The 4fπ level of C⁵⁺ beside an antiproton at R = 6 bohr

An electron in ℝ³ has H = −½Δ − 6/r_A + 1/r_B in atomic units, with A and B fixed 6 apart. In ξ = (r_A+r_B)/6 and η = (r_B−r_A)/6, 4fπ has axial angular momentum m = 1, no node in ξ and 2 nodes in η. We enclose the 4fπ eigenvalue E.

Bounds are rounded outwards (lower ones down, upper ones up). Gaps and percentages come from the printed numbers, unless stated otherwise.

At R = 0 the level is the 4f state of charge 5, at −25/32. At large R, 4fπ becomes A's n = 4 parabolic state with n₁ = 0, n₂ = 2, at −9/8. The multipole series −9/8 + 1/R + 2/R² + 2/R³ estimates −0.894, without proof.

With E = −(1/18)p², 2r_Ar_B(H−E) splits into
X = −∂(ξ²−1)∂ + 1/(ξ²−1) + p²(ξ²−1) − 30ξ on ξ > 1 and Y = −∂(1−η²)∂ + 1/(1−η²) + p²(1−η²) − 42η on |η| < 1.
Let α be X's lowest eigenvalue, and β Y's third. Both grow with p, and they cancel at the p of 4fπ. So any p and λ with α ≥ λ ≥ −β prove E ≥ −(1/18)p², and the reverse inequalities prove the reverse.

For a lower bound take p = 4.07 and λ = −19.8, and put ν = 30/2p = 1500/407 and x = 8.14(ξ−1). Expand in Laguerre functions, f = √x e^(−x/2) Σ cₖLₖ⁽¹⁾(x), whose squared norms go as the binomials C(k+1,1). X is the diagonal 16.28(k+1) − ν(ν−1) − 30, plus D†D with D = x d/dx + x/2 − 1093/407, minus 4.07/(x+16.28). D†D is a sum of squares that link neighbouring k. The last term is −1/4 plus more squares, since f²x/(x+16.28) is the minimum of (f−d)² + xd²/16.28 over a second series d with coefficients dₖ. Dropping the squares that reach k ≥ 2 can only lower X + 19.8. It leaves a diagonal tail ≥ 28.4 and this form, exact in the proof and rounded here:
−4.067c₀² + 24.43c₁² + (2.186c₀ + 2c₁)² + 0.25(c₀ − d₀)² + 0.5(c₁ − d₁)² + 0.03071(d₀ − d₁)².
Gaussian elimination, here and below on the exact form, gives the pivots 0.281 (d₀), 0.736 (c₀), 0.526 (d₁), 2.76 (c₁). Each negative one counts an eigenvalue under λ, and with no negative pivot, α ≥ −19.8.

On series Σ (2l+1)uₗPₗ⁽¹⁾(η) of associated Legendre functions, Y − 19.8 has the form Σ C(l+1,2)[(2l+1)(l²+l−61.8)uₗ² + 42(l+2)(uₗ−uₗ₊₁)² + 16.5649(l+2)(l+3)(uₗ−uₗ₊₂)²/(2l+3)]. Dropping the squares that reach l ≥ 11 leaves a tail ≥ 70.2 and this symmetric 10×10 band matrix:
l | diagonal | to l+1 | to l+2 | pivot
1 | −13.64 | −126 | −39.76 | −13.6
2 | −65.02 | −504 | −142.0 | 1099
3 | 43.45 | −1260 | −331.3 | 142
4 | 792.5 | −2520 | −632.5 | −10703
5 | 3085 | −4410 | −1070 | 5135
6 | 8363 | −7056 | −1670 | 5150
7 | 18730 | −10584 | −2456 | 6366
8 | 37069 | −15120 | −3452 | 9373
9 | 62477 | −20790 | – | 18031
10 | 79913 | – | – | 34451
With 2 negative pivots, β ≥ 19.8 and E ≥ −(1/18)(4.07)² ≥ −0.921.

For an upper bound keep every square, but set the coefficients with k ≥ 2 or l ≥ 11 to zero, which can only raise α and β. At p = 4.04, λ = −19.8 and ν = 375/101, X + 19.8 gives
−4.363c₀² + 23.59c₁² + (2.213c₀ + 2c₁)² + 2(1.213c₁)² + 0.25(c₀ − d₀)² + 0.5(c₁ − d₁)² + 0.03094(d₀ − d₁)² + 0.09282d₁²,
which is about −1.8 at (d₀, c₀, d₁, c₁) = (5, 6, 0, −1), so α < −19.8. Y − 19.8 gives Σ C(l+1,2)[(2l+1)(l²+l−61.8)uₗ² + 42(l+2)(uₗ−uₗ₊₁)² + 16.3216(l+2)(l+3)(uₗ−uₗ₊₂)²/(2l+3)]:
l | diagonal | to l+1 | to l+2 | pivot
1 | −14.23 | −126 | −39.17 | −14.2
2 | −67.10 | −504 | −139.9 | 1049
3 | 38.00 | −1260 | −326.4 | 122
4 | 781.1 | −2520 | −623.2 | −12653
5 | 3064 | −4410 | −1055 | 4980
6 | 8329 | −7056 | −1645 | 4955
7 | 18678 | −10584 | −2419 | 5771
8 | 36993 | −15120 | −3402 | 6183
9 | 67057 | −20790 | – | −2996
10 | 113671 | – | – | 456944
With 3 negative pivots, β < 19.8 and E < −0.906.

Keeping N Laguerre and L Legendre terms, and tuning p, gives these bounds on E. The spreads are the distances between the two bounds on α, and on β, at the true p.
N | L | α spread | β spread | lower | upper | gap/(−E) | time
0 | 0 | – | – | −12.7 | none | – | 6 ms
2 | 4 | 0.06 | 37 | −3.51 | −0.48 | 332% | 10 ms
2 | 6 | 0.06 | 10 | −1.41 | −0.78 | 69% | 8 ms
2 | 8 | 0.06 | 2 | −0.993 | −0.900 | 10% | 8 ms
2 | 10 | 0.06 | 0.05 | −0.9154 | −0.9112 | 0.46% | 8 ms
3 | 12 | 1×10⁻⁵ | 0.0003 | −0.911807 | −0.911793 | 0.0015% | 9 ms
3 | 14 | 1×10⁻⁵ | 9×10⁻⁷ | −0.91179494 | −0.91179445 | 5.4×10⁻⁵% | 9 ms
4 | 14 | 3×10⁻⁸ | 9×10⁻⁷ | −0.911794586 | −0.911794551 | 3.8×10⁻⁶% | 9 ms
The first row, with no squares, solves 4p + 15/p − 225/p² = 60.25. With long cuts but one whole group of squares omitted, the bound is −2.81 without 42(1−η) (208% too low), −2.13 without p²(1−η²) (134% too low), −1.05 without D†D (15% too low) and −0.9131 without the differences of the dₖ (0.14% too low). The estimate −0.894 was 2.0% too high.

Uncertified, the eigenfunctions of X and Y for 4fπ have ⟨ξ⟩ = 1.327, ⟨ξ²⟩ = 1.812, ⟨η⟩ = 0.384 and ⟨η²⟩ = 0.293. So ⟨1/r_A⟩ = (1/3)(1.327 + 0.384)/(1.812 − 0.293) = 0.375, ⟨1/r_B⟩ = (1/3)(1.327 − 0.384)/(1.812 − 0.293) = 0.207. Their unrounded values give ⟨−½Δ⟩ = 1.13 and, by the virial theorem, dE/dR = −0.037.

Changing the number of ξ nodes from 0, cuts that reach a gap of 0.01% before rounding give:
level | ξ, η nodes | p | N | L | E
4fπ | 0, 2 | 4.1 | 3 | 12 | [−0.91181, −0.91179]
5fπ | 1, 2 | 3.2 | 4 | 11 | [−0.56369, −0.56366]
6fπ | 2, 2 | 2.6 | 5 | 11 | [−0.38305, −0.38303]
7fπ | 3, 2 | 2.2 | 6 | 11 | [−0.27726, −0.27725]
8fπ | 4, 2 | 1.9 | 9 | 10 | [−0.20999, −0.20997]
Written as −25/(2(n−δ)²), their midpoints have the quantum defects δ ≈ 0.297, 0.291, 0.287, 0.285 and 0.284.